Raising a lower bound with batches of operators: one C–C σ bond and two C–N π bonds of cyanogen with its C2–C3 bond stretched to 1.85 Å

Cyanogen (C₂N₂, SMILES N#CC#N, with its heavy atoms numbered from the left), with its C2–C3 bond stretched from 1.38 to 1.85 Å. It lies along z. Bond lengths in Å: N1–C2, C3–N4 1.15. We keep 6 electrons in 6 atom-centred combinations of RHF/6-31G orbitals, and freeze the other 20. They are 1 = py(N1), 2 = py(C2), 3 = px(C3), 4 = px(N4), 5 = sp(C2→C3), 6 = sp(C3→C2).

Let a_p and b_p remove an up and a down electron from orbital p, and E_pq = a_p†a_q + b_p†b_q. Then H = Σ h_pq E_pq + ½ Σ (pq|rs) (E_pq E_rs − δ_qr E_ps) is defined by these rounded integrals, with h_pq = h_qp and (pq|rs) = (qp|rs) = (rs|pq). Any others are set to zero. That can drop small repulsion integrals. With that and the rounding, this H is only a model of the active space. Energies are in millihartree.
h11 = −1711, h22 = −2131, h33 = −2131, h44 = −1711, h55 = −2465, h66 = −2465, h12 = −174, h34 = −174, h56 = −237
(11|11) = 758, (11|22) = 373, (11|33) = 174, (11|44) = 126, (11|55) = 318, (11|66) = 202, (22|22) = 640, (22|33) = 266, (22|44) = 174, (22|55) = 609, (22|66) = 331, (33|33) = 640, (33|44) = 373, (33|55) = 331, (33|66) = 609, (44|44) = 758, (44|55) = 202, (44|66) = 318, (55|55) = 771, (55|66) = 433, (66|66) = 771
(12|12) = 5, (15|15) = 2, (25|25) = 81, (26|26) = 2, (34|34) = 5, (35|35) = 2, (36|36) = 81, (46|46) = 2, (56|56) = 9
(11|12) = −14, (11|34) = −2, (11|56) = −8, (22|12) = −7, (22|34) = −5, (22|56) = −13, (33|12) = −5, (33|34) = −7, (33|56) = −13, (44|12) = −2, (44|34) = −14, (44|56) = −8, (55|12) = −17, (55|34) = −7, (55|56) = −11, (66|12) = −7, (66|34) = −17, (66|56) = −11
(15|25) = −9, (25|26) = 2, (35|36) = 2, (36|46) = −9

E₀ is the lowest energy of this finite-basis H for 6 electrons with total spin 0. ⟨H⟩ is linear in the moments γ_pq = ⟨E_pq⟩ and Γ(pq|rs) = ⟨E_pq E_rs⟩ − δ_qr γ_ps, the spin-free one- and two-electron reduced density matrices (RDMs). As H is real, we can take the state to be real, with γ_pq = γ_qp and Γ(pq|rs) = Γ(rs|pq) = Γ(qp|sr). Minimizing ⟨H⟩ over all values of the moments that meet a chosen set of necessary conditions is a semidefinite program, and gives a lower bound (the variational 2-RDM method, or bootstrap).

Our operators are the excitations E_pq, the triplet excitations M_pq = √6 b_p†a_q, the singlet pairs S_pq = b_q a_p + b_p a_q, the triplet pairs T_pq = √6 a_q a_p, the hole pairs S† and T†, and c_p = √2 a_p and c†. The square roots only clear fractions. Averaging a state over all directions of its spin leaves γ and Γ unchanged, so we always do so, for trial states too. Then γ and Γ determine the averages of our operators' products.

The N-representability conditions that we impose are:
- Sum rules, two for the number of electrons and one for the total spin: Σ γ_pp = 6, Σ_r Γ(pq|rr) = 5γ_pq and Σ_r Γ(pr|rq) = −γ_pq.
- Box bounds: 0 ≤ γ_pp ≤ 2, 0 ≤ Γ(pp|qq) ≤ 4, and any other γ is within ±1 and Γ within ±2.
- ⟨A†A⟩ ≥ 0 for each single operator A above.
- The square O†O has ⟨O†O⟩ ≥ 0 for every real combination O of the operators in a chosen basis, so that their moment matrix ⟨A†B⟩ is positive semidefinite. It has a block for each type of operator, and the constant 1 counts as type E. Complete blocks give the P (S, T), Q (S†, T†) and G (E, M) conditions.

This H is small enough to diagonalize, so we do that first. To make a trial state, we take the main kets of the exact lowest state, and optimize and round their amplitudes. This trial state, which we don't normalize, gives an upper bound. In its kets, pq creates the singlet pair a_p†b_q† + a_q†b_p†, and pp creates a_p†b_p†.
ψ = 50|12 34 56⟩ + 35|11 34 56⟩ + 35|12 44 56⟩ + 34|12 34 55⟩ + 34|12 34 66⟩ + 31|12 33 56⟩ + 31|22 34 56⟩ + 27|11 34 55⟩ + 27|12 44 66⟩ + 24|12 33 55⟩ + 24|22 34 66⟩ + 23|11 44 56⟩ + 22|11 33 56⟩ + 22|11 34 66⟩ + 22|12 44 55⟩ + 22|22 44 56⟩ + 20|11 33 55⟩ + 20|12 33 66⟩ + 20|22 34 55⟩ + 20|22 44 66⟩ + 19|22 33 56⟩ + 17|11 44 55⟩ + 17|11 44 66⟩ + 14|11 33 66⟩ + 14|22 33 55⟩ + 14|22 33 66⟩ + 14|22 44 55⟩ + 4|12 36 45⟩ + 4|16 25 34⟩ + 3|11 36 45⟩ + 3|16 25 33⟩ + 3|16 25 44⟩ + 3|22 36 45⟩
Its energy is U ≈ −8867.306, and its correlation energy, counted from the determinant of its most occupied natural orbitals, is 92. The orbitals hold 1.04, 0.96, 0.96, 1.04, 1.00 and 1.00 electrons. By the gap we mean U minus the lower bound, and by a gain or loss a rise or fall of the lower bound. We also solve with complete blocks beforehand, and use that bound and E₀ to judge our progress and decide when to stop.

We start from the 6 operators that come nearest to annihilating ψ, and add 29 by a quick search that, after each solve, takes the candidate with the highest estimated gain per operator. That gives this basis:
Block E: all but the constant, E13, E14, E15, E16, E23, E24, E25, E31, E32, E41, E42, E45, E46, E54 and E61
Block S: S11, S12, S22, S55
Block S†: S33†, S34†, S44†, S66†
Block T: T12, T34, T56
Block T†: T12†, T34†, T56†
The bound is then −8980.3.

For a large molecule, one solve for each operator is too slow, so here we add batches of up to 6. A candidate is an operator or small group that would give its block a negative eigenvalue at the minimizer, and its square is that of the lowest eigenvector. In each round we shortlist up to 80 candidates, by cheap estimates that use ψ. Choices are made before rounding, and ties or very near ties are broken arbitrarily. Gains, losses and computed bounds follow from the rounded gaps, so a very small gain or loss shows as zero. Moments, matrix entries, weights and other diagnostics are each rounded from unrounded values, so they can disagree in the last digits, or show as zero when small. Numbers are computed in floating point unless they are called proved. Proved bounds are rounded outwards, and the windows between them come from the printed numbers, as do percentages. By the minimizer we mean the optimal moments, taken near their analytic centre if they aren't unique.

If a square averages to −v at the minimizer, forcing it up to zero should raise the bound by about kv²/2, where k is its stiffness. A new operator often gains more than that, since it allows other squares too. One extra solve gives the stiffness of every square: 1/k = gᵀ(∇²Φ)⁻¹g, where g is the gradient of that average with respect to the independent moments, and Φ = −μ Σ log det is the interior-point solver's barrier, summed over the blocks and scalar inequalities, at the central path's point with μ = gap/200.

Candidates can overlap, if they push the minimizer the same way. With C_ij = g_iᵀ(∇²Φ)⁻¹g_j, the overlap of two is C_ij/√(C_ii C_jj), and a batch's joint estimate is the maximum of w·v − wᵀCw/2 over weights w ≥ 0. We fill batches in several ways: by violation per operator, by estimate per operator, by whatever adds most to the joint estimate per operator, and by estimate within each of the two most promising blocks, if that gives a full batch that is new. To offset the factors √6, we divide the violations in blocks M, T and T† by 3 before comparing them. We then solve again for each batch and keep the best. The gains of single candidates and pairs are shown only for comparison, and the pairs are mostly those with the lowest and highest overlaps.

The dual solution is a certificate: it writes ⟨H⟩ as the bound plus nonnegative terms, such as weighted squares. A term's slack is its value in ψ, so the slacks add up to the gap and show where the bound, or ψ, falls short. In a tight certificate, an operator's square can therefore have a large weight only if the operator nearly annihilates ψ. A certificate's split into squares isn't unique, so squares that we quote in different places can come from different splits.

Round 1. The gap is 113.0.
Terms with most slack, taking at most one from each block: the square of E36 + E63 + 0.23 E53 − 0.21 E64 + … with weight 42 has 19; the square of S22 + 0.77 S55 − 0.31 S12 + 0.14 S11 with weight 27 has 18.
The candidates in any of the batches:
add | lowest eigenvector of the enlarged matrix | eigenvalue −v | eigenvector's square in ψ | k | kv²/2 | gain
E15 | 0.5 E52 + 0.5 E15 + 0.5 E26 + 0.5 E62 + … | −0.28 | 0.10 | 10 | 0.4 | 2.2
E25 | 0.8 E25 − 0.5 E26 + 0.3 E52 − 0.1 E62 + … | −0.62 | 0.13 | 21 | 4.0 | 21.8
E45 | 0.7 E45 − 0.6 E63 − 0.3 E36 + 0.2 E35 + … | −0.52 | 0.40 | 1.1 | 0.1 | 1.8
E46 | 0.7 E46 + 0.6 E36 − 0.3 E53 − 0.2 E64 + … | −0.66 | 0.057 | 34 | 7.4 | 7.0
E54 | 0.7 E54 + 0.5 E64 − 0.4 E36 − 0.2 E63 + … | −0.86 | 0.16 | 0.91 | 0.3 | 1.8
E61 | 0.7 E61 + 0.5 E51 − 0.4 E52 − 0.3 E62 + … | −0.33 | 0.017 | 0.48 | <0.1 | 0.0
M21, M22 | 0.8 M21 − 0.6 M22 | −0.35 | 0.010 | 80 | 4.9 | 7.6
M35, M53, M63, M64 | 0.6 M35 − 0.6 M53 − 0.4 M63 + 0.3 M64 | −2.0 | 0.90 | 4.8 | 10 | 8.9
S33 | 0.7 S55 + 0.7 S33 + 0.3 S22 + 0.1 S12 + … | −1.0 | 0.70 | 0.55 | 0.3 | 1.5
S55† | 0.7 S33† + 0.6 S55† + 0.2 S34† + 0.1 S66† + … | −1.0 | 0.47 | 0.73 | 0.4 | 1.4
S56† | 0.6 S34† − 0.5 S56† − 0.5 S66† + 0.4 S44† + … | −0.61 | 0.17 | 0.48 | 0.1 | 1.2
Some pairs of them:
one | other | overlap | gain from both
E15 | E25 | −0.62 | 33.4
E45 | E54 | 0.30 | 3.2
E46 | M35, M53, M63, M64 | 0.34 | 11.8
S33 | S56† | 0.01 | 2.6
The batches:
filled by | candidates | sum of estimates | joint estimate | gain
most violated | S33; S55†; E54; E46; E25; S56† | 12.5 | 12 | 41.7
highest estimates | E46; E25; M35, M53, M63, M64 | 21.4 | 17 | 38.7
best joint estimate | E46; E25; E15; M21, M22; S55† | 17.1 | 26 | 43.7
block E only | E46; E25; E15; E54; E45; E61 | 12.2 | 17 | 51.3
block M only | M35, M53, M63, M64; M21, M22 | 14.9 | 16 | 18.7
We keep E15, E25, E45, E46, E54 and E61. The operator E15 + E25 puts an electron into the bonding combination of py(N1) and py(C2), φ1 + φ2 (where φ_p is orbital p), which already holds 1.93 electrons. So its square averages to only 0.072 in ψ, against 0.53 for E15 alone. The new certificate has E15 in the square of E52 + 0.92 E25 − 0.51 E51 + 0.48 E15 + …, with weight 44.

Round 2. The gap is 61.7.
Terms with most slack: the square of E55 − 0.91 E66 − 0.61 E33 + 0.61 E22 + … with weight 123 has 15.
The candidates in any of the batches:
add | eigenvector | −v | in ψ | k | kv²/2 | gain
E16 | 0.7 E16 − 0.6 E52 − 0.3 E61 + 0.3 E26 + … | −0.061 | 0.033 | 0.82 | <0.1 | 0.7
M11, M12 | 0.8 M12 − 0.5 M11 | −0.13 | 0.009 | 400 | 3.4 | 4.6
M21, M22 | 0.8 M21 − 0.6 M22 | −0.21 | 0.009 | 160 | 3.5 | 4.9
M34, M44 | 0.8 M34 + 0.6 M44 | −0.10 | 0.011 | 410 | 2.1 | 2.8
S13, S14, S23, S24 | 0.5 S24 − 0.5 S13 + 0.5 S23 − 0.5 S14 | −0.63 | 0.068 | 0.30 | 0.1 | 1.3
S13, S24 | 0.7 S24 − 0.7 S13 | −0.51 | 0.063 | 0.15 | <0.1 | 0.0
S14, S23 | 0.7 S23 − 0.7 S14 | −0.47 | 0.074 | 0.15 | <0.1 | 0.0
S56, S66 | 0.6 S66 + 0.6 S55 − 0.6 S56 + 0.1 S22 + … | −0.44 | 0.12 | 77 | 7.5 | 13.9
S13†, S24† | 0.7 S24† − 0.7 S13† | −0.51 | 0.063 | 0.15 | <0.1 | 0.0
S56† | 0.8 S66† + 0.5 S56† + 0.3 S33† + 0.2 S44† + … | −0.085 | 0.040 | 430 | 1.6 | 2.6
Some pairs of them:
one | other | overlap | gain from both
E16 | S56, S66 | −0.63 | 19.0
S13, S14, S23, S24 | S13†, S24† | 0.79 | 1.3
S13, S24 | S13†, S24† | 1.00 | 0.0
The batches:
filled by | candidates | sum of estimates | joint estimate | gain
most violated | S13, S24; S13†, S24†; S14, S23 | 0.0 | <0.1 | 1.3
highest estimates | S56, S66; M11, M12; M21, M22 | 14.4 | 13 | 21.5
best joint estimate | S56, S66; E16; M21, M22; S56† | 12.6 | 18 | 28.4
block S only | S56, S66; S13, S14, S23, S24 | 7.6 | 7.7 | 14.1
block M only | M11, M12; M21, M22; M34, M44 | 9.0 | 5.9 | 8.1
We keep E16, M21, M22, S56, S66 and S56†. The operator E16 − E15 takes an electron from the antibonding combination of sp(C3→C2) and sp(C2→C3), φ6 − φ5, which holds only 0.05 electrons. So its square averages to only 0.053 in ψ, against 0.44 for E16 alone. The new certificate has E16 in the square of E16 − 0.58 E15 + 0.14 E62 + 0.13 E26 + …, with weight 43.

Round 3. The gap is 33.3.
Slack in each block or other part of the certificate, leaving out any that rounds to zero: E 29.5, M 0.5, S 1.2, S† 0.9, T 0.9, T† 0.3.
The off-diagonal moments that lower the minimizer's energy most, relative to ψ, are Γ(25|52) = −0.64 (−0.53 in ψ; coefficient 81 in ⟨H⟩, counting every term with this moment), Γ(36|63) = −0.61 (−0.53 in ψ; coefficient 81 in ⟨H⟩) and Γ(36|36) = −0.021 (0.000 in ψ; coefficient 81 in ⟨H⟩).
The candidates in any of the batches:
add | eigenvector | −v | in ψ | k | kv²/2 | gain
M11 | 0.8 M22 − 0.5 M21 + 0.4 M11 | −0.037 | 0.010 | 1100 | 0.8 | 0.8
M12 | 0.7 M22 − 0.5 M21 + 0.5 M12 | −0.055 | 0.0073 | 480 | 0.7 | 0.9
M34 | 0.7 M21 + 0.5 M34 − 0.5 M22 | −0.48 | 0.30 | 0.032 | <0.1 | 0.0
M55 | 0.8 M21 − 0.6 M22 + 0.1 M55 | −0.027 | 0.022 | 6500 | 2.4 | 1.4
M56 | 0.8 M21 − 0.6 M22 + 0.2 M56 | −0.031 | 0.025 | 1500 | 0.7 | 1.1
M65 | 0.8 M21 − 0.5 M22 − 0.4 M65 | −0.21 | 0.14 | 150 | 3.3 | 4.7
M66 | 0.8 M21 − 0.6 M22 − 0.1 M66 | −0.025 | 0.020 | 2100 | 0.7 | 0.6
S13, S24 | 0.7 S24 − 0.7 S13 | −0.43 | 0.063 | 0.083 | <0.1 | 0.0
S14, S23 | 0.7 S23 − 0.7 S14 | −0.39 | 0.074 | 0.083 | <0.1 | 0.0
S13†, S24† | 0.7 S13† − 0.7 S24† | −0.42 | 0.063 | 0.083 | <0.1 | 0.0
S16†, S26† | 0.8 S16† + 0.5 S26† | −0.027 | 0.045 | 150 | 0.1 | 0.0
S22† | 0.8 S66† + 0.6 S56† + 0.1 S33† + 0.06 S22† + … | −0.0026 | 0.011 | 140 | <0.1 | 0.0
S55† | 0.7 S56† + 0.6 S55† + 0.4 S66† + 0.1 S33† + … | −0.15 | 0.017 | 610 | 6.9 | 3.6
Some pairs of them:
one | other | overlap | gain from both
M11 | M12 | 0.93 | 0.9
M56 | S16†, S26† | −0.12 | 1.2
M66 | S13†, S24† | 0.03 | 0.6
S13, S24 | S13†, S24† | 1.00 | 0.0
The batches:
filled by | candidates | sum of estimates | joint estimate | gain
most violated | S13, S24; S13†, S24†; S14, S23 | 0.0 | <0.1 | 0.0
highest estimates | S55†; M65; M55; M11; M56; M12 | 14.8 | 10 | 13.3
best joint estimate | S55†; M65; M56; M55; M11; M34 | 14.1 | 10 | 16.3
block S† only | S55†; S16†, S26†; S13†, S24†; S22† | 7.0 | 6.6 | 3.7
block M only | M65; M55; M11; M56; M12; M66 | 8.6 | 5.0 | 14.3
We keep M11, M34, M55, M56, M65 and S55†. The sum M11 + M22 is √6 times the spin-lowering operator of py(N1) and py(C2) together, whose spins largely cancel: its square averages to 0.021 in ψ, against 2.0 for M11 alone. The new certificate has M11 in the square of M22 + 0.82 M11 − 0.4 M65 − 0.33 M21 + …, with weight 10.

Round 4. The gap is 17.01.
Slack by part: E 12.0, M 2.6, S 0.8, S† 0.7, T 0.5, T† 0.4.
Terms with most slack: the square of E44 + 0.53 E33 − 0.46 E55 − 0.38 E43 + … with weight 115 has 2.5; the square of M55 − 0.68 M56 + 0.66 M65 − 0.52 M22 + … with weight 26 has 1.6.
Off the diagonal, the energy is lowered most by Γ(36|63) = −0.57 (−0.53 in ψ; coefficient 81 in ⟨H⟩), Γ(25|25) = −0.04 (0.00 in ψ; coefficient 81 in ⟨H⟩) and γ34 = 0.937 (0.928 in ψ; coefficient −348 in ⟨H⟩).
The candidates in any of the batches:
add | eigenvector | −v | in ψ | k | kv²/2 | gain
E31, E41 | 0.7 E41 + 0.7 E31 | −0.48 | 0.038 | 9.2 | 1.1 | 0.76
M12 | 0.7 M12 + 0.6 M34 − 0.3 M11 + 0.2 M22 + … | −1.0 | 0.41 | 0.016 | 0.01 | 1.14
M12, M43 | 0.6 M12 + 0.5 M43 + 0.5 M34 − 0.3 M11 + … | −1.9 | 0.14 | 0.018 | 0.03 | 3.59
M13, M14 | 0.7 M13 − 0.7 M14 | −0.43 | 0.10 | 9.2 | 0.85 | 0.62
M32, M42 | 0.7 M42 + 0.7 M32 | −0.36 | 0.10 | 8.4 | 0.54 | 0.43
M43 | 0.7 M43 + 0.6 M34 − 0.3 M11 + 0.2 M21 + … | −0.73 | 0.62 | 0.14 | 0.04 | 2.45
M44 | 0.8 M34 + 0.5 M44 − 0.3 M11 − 0.1 M56 + … | −0.40 | 0.28 | 2.0 | 0.16 | 3.35
M66 | 0.6 M66 + 0.4 M56 + 0.4 M11 + 0.2 M21 + … | −0.044 | 0.045 | 640 | 0.62 | 2.01
S13†, S14† | 0.7 S14† + 0.7 S13† | −0.49 | 0.034 | 9.2 | 1.1 | 0.79
S22† | 0.7 S56† + 0.6 S55† + 0.3 S66† + 0.1 S22† + … | −0.015 | 0.027 | 2.8 | <0.01 | 0.00
Some pairs of them:
one | other | overlap | gain from both
E31, E41 | S13†, S14† | 1.00 | 0.79
M13, M14 | S13†, S14† | 1.00 | 0.79
M66 | S22† | −0.01 | 2.10
S13†, S14† | S22† | 0.00 | 0.79
The batches:
filled by | candidates | sum of estimates | joint estimate | gain
most violated | M12; M43; S13†, S14†; E31, E41 | 2.25 | 1.1 | 3.59
highest estimates | M66; S13†, S14†; E31, E41; M44 | 2.98 | 1.3 | 4.18
best joint estimate | M66; S13†, S14†; M12, M43; S22† | 1.75 | 1.3 | 5.48
block M only | M66; M13, M14; M32, M42; M44 | 2.17 | 1.2 | 4.13
We keep M12, M43, M66, S13†, S14† and S22†. The operator M66 + M56 puts an electron into the bonding combination of sp(C3→C2) and sp(C2→C3), φ6 + φ5, which already holds 1.95 electrons. So its square averages to only 0.16 in ψ, against 1.9 for M66 alone. The new certificate has M66 in the square of M66 + 0.67 M56 + 0.63 M11 − 0.32 M65 + …, with weight 43, and its cross terms with M66 supply −83 of the coefficient −474 of γ56 in ⟨H⟩.

Round 5. The gap is 11.53.
Off the diagonal, the energy is lowered most by Γ(36|36) = −0.04 (0.00 in ψ; coefficient 81 in ⟨H⟩), Γ(25|25) = −0.04 (0.00 in ψ; coefficient 81 in ⟨H⟩) and Γ(36|63) = −0.549 (−0.527 in ψ; coefficient 81 in ⟨H⟩).
The candidates in any of the batches:
add | eigenvector | −v | in ψ | k | kv²/2 | gain
E23, E24, E32 | 0.6 E24 + 0.6 E32 − 0.6 E23 | −0.36 | 0.19 | 14 | 0.91 | 0.46
M23, M24, M32 | 0.6 M24 − 0.6 M32 − 0.6 M23 | −1.1 | 0.56 | 1.6 | 1.0 | 0.47
M33 | 0.5 M33 − 0.4 M21 + 0.4 M43 − 0.4 M34 + … | −0.090 | 0.0044 | 0.19 | <0.01 | 1.06
S33, S34 | 0.7 S22 − 0.5 S33 + 0.5 S34 − 0.2 S12 + … | −1.1 | 0.05 | 0.077 | 0.05 | 2.01
S44 | 0.8 S22 − 0.5 S44 − 0.3 S12 − 0.2 S11 + … | −0.31 | 0.18 | 0.058 | <0.01 | 0.00
S11† | 0.8 S22† − 0.5 S11† + 0.3 S34† − 0.2 S33† + … | −0.35 | 0.39 | 0.050 | <0.01 | 0.07
S12† | 0.8 S22† + 0.4 S12† + 0.3 S34† − 0.2 S33† + … | −0.43 | 0.38 | 0.091 | 0.01 | 0.78
Some pairs of them:
one | other | overlap | gain from both
E23, E24, E32 | M23, M24, M32 | 0.90 | 0.48
E23, E24, E32 | S44 | 0.06 | 0.46
S33, S34 | S11† | 0.55 | 2.03
S33, S34 | S12† | −0.60 | 2.82
The batches:
filled by | candidates | sum of estimates | joint estimate | gain
most violated | S33, S34; S12†; S11†; S44; M33 | 0.06 | 0.17 | 3.49
highest estimates | M23, M24, M32; E23, E24, E32 | 1.91 | 1.0 | 0.48
best joint estimate | M23, M24, M32; S33, S34; S12† | 1.06 | 1.0 | 2.82
We keep M33, S33, S34, S44, S11† and S12†. The operator M33 − M34 takes an electron from the antibonding combination of px(C3) and px(N4), φ3 − φ4, which holds only 0.07 electrons. So its square averages to only 0.17 in ψ, against 2.0 for M33 alone. The new certificate has M33 in the square of M33 − 0.86 M34 + 0.75 M11 + 0.75 M22 + …, with weight 19, and its cross terms with M33 supply −96 of the coefficient −348 of γ34 in ⟨H⟩.

With 30 operators added, the bound is −8875.35 and the gap is 8.04. We stop here, because little is left to gain in this way.

To judge what completing one block would gain, we can add up kv²/2 over the negative eigenvectors that it would have at the last minimizer:
block | lowest eigenvalue | Σ kv²/2 | gain
E | −0.047 | 0.15 | 0.04
M | −0.15 | 0.16 | 0.04
S | −0.048 | 0.35 | 0.95
S† | −0.051 | 0.26 | 0.61
T | −0.14 | 0.07 | 0.04
T† | −0.15 | 0.09 | 0.04
Completing every block, which gives all of P, Q and G, would leave a gap of 6.97. Adding the T1 and T2 conditions as well, ⟨O†O + OO†⟩ ≥ 0 for every cubic O, would leave 1.025.

The sum-of-squares certificate for the conditions that we chose, rounded to rational numbers and verified in exact arithmetic, proves E₀ ≥ −8875.35. These are some of its main squares:
weight | operator | slack
275 | E11 − 0.36 E12 + 0.33 E21 − 0.32 E66 + … | 0.2
249 | E44 − 0.4 E55 − 0.38 E43 + 0.36 E34 + … | 0.2
83 | E33 − 0.86 E55 − 0.75 E22 + 0.59 E66 + … | 0.2
37 | M66 − 0.78 M65 + 0.71 M56 + 0.68 M11 + … | 0.4
21 | M55 − 0.71 M56 + 0.58 M65 + 0.5 M11 + … | 0.2
16 | M22 − 0.61 M21 + 0.56 M33 − 0.51 M34 + … | 0.2
The operator E11 − E12 takes an electron from the antibonding combination of py(N1) and py(C2), φ1 − φ2, which holds only 0.07 electrons. So its square averages to only 0.19 in ψ, against 1.4 for E11 alone.

With the trial state, we have proved −8875.35 ≤ E₀ ≤ −8867.30, a window of 8.05, or 8.8% of ψ's correlation energy. Our earlier diagonalization gave E₀ ≈ −8868.22, so the lower bound is off by 7.13 and the upper by 0.92.